Inner projections for two electrons on a ring, with screened Coulomb repulsion

Two spin-polarized electrons on a ring have H = ½(p₁² + p₂²) + V, with V = 3/(0.25r + r³) along the chord r, for unit radius. E is the second level with total angular momentum 1.

Bounds are rounded outwards (lower ones down, upper ones up). Gaps come from the printed numbers.

Write the state as f(r) times the free state with momenta 0 and 1. On f, H = 1/2 + K + V, and means ⟨…⟩ have the weight r²/(4 − r²)^(1/2) on [0, 2]. Here Krᵏ = ¼k(k + 2) rᵏ − k(k + 1) rᵏ⁻², so Kr = −2/r + (3/4)r, Kr² = −6 + 2r² and Kr³ = −12r + (15/4)r³. Its levels are 0, 2, 6, 12, … ⟨Krᵏ⟩ = 0 and ⟨r⟩ = μ = (16/3)/π ≈ 1.697653 give ⟨r⁻¹⟩ = (3/8)μ, ⟨r²⟩ = 3, ⟨r³⟩ = (16/5)μ, ⟨r⁴⟩ = 10, ⟨r⁵⟩ = (384/35)μ, ⟨r⁶⟩ = 35, ⟨r⁷⟩ = (4096/105)μ, ⟨r⁸⟩ = 126 and ⟨r⁹⟩ = (32768/231)μ.

Schwarz's inequality gives V ≥ |g⟩⟨g|/⟨g²/V⟩ for any g. Choosing g = (K − ε)f makes this weaker repulsion solvable: it lifts as many of K's levels above ε as the quadratic form G = ⟨fg⟩ + ⟨g²/V⟩ has negative directions. Try f = 1 − (1/3)r², with Kf = 2 − (2/3)r² and 1/V = (0.25r + r³)/3:
⟨f²⟩ = ⟨1 − (2/3)r² + (1/9)r⁴⟩ = 1 − 2 + 10/9 = 1/9
⟨(0.25r + r³)f²⟩ = ⟨(1/4)r + (5/6)r³ − (23/36)r⁵ + (1/9)r⁷⟩ = (1/4)μ + (8/3)μ − (736/105)μ + (4096/945)μ = (913/3780)μ.
So G ≈ 0.13668(ε − 2)² − 0.11111(ε − 2), negative from 2.000 to 2.813. Hence E − 1/2 ≥ 2.812.

At ε = 3.866, one of two levels must be lifted:
f = 1 − 29.88r − 28.89r² + 24.4r³
g = 59.76/r + 169.474 − 199.69392r + 53.90874r² − 2.8304r³
⟨fg⟩ ≈ −505.4838
⟨g²/V⟩ ≈ 505.4609.
G ≈ −0.0229 < 0, so E − 1/2 ≥ 3.866. Bazley's projection on 2, 3, 4, 8 and 16 of K's eigenfunctions gives 3.196, 3.744, 3.840, 3.86765 and 3.86823.

Building f from the first n of 1, r, r², …, with Rayleigh–Ritz in the same, encloses E − 1/2. Gaps are relative to V's shift of this level, about 1.87.
n | lower | upper | gap | time
3 | 3.64 | 4.00 | 19% | 10 ms
4 | 3.8660 | 3.8690 | 0.16% | 20 ms
6 | 3.868317 | 3.868343 | 0.0014% | 30 ms
8 | 3.8683303 | 3.8683375 | 0.00039% | 40 ms
12 | 3.868336856 | 3.868336871 | 8.0×10⁻⁷% | 80 ms
So 4.368336856 ≤ E ≤ 4.368336871.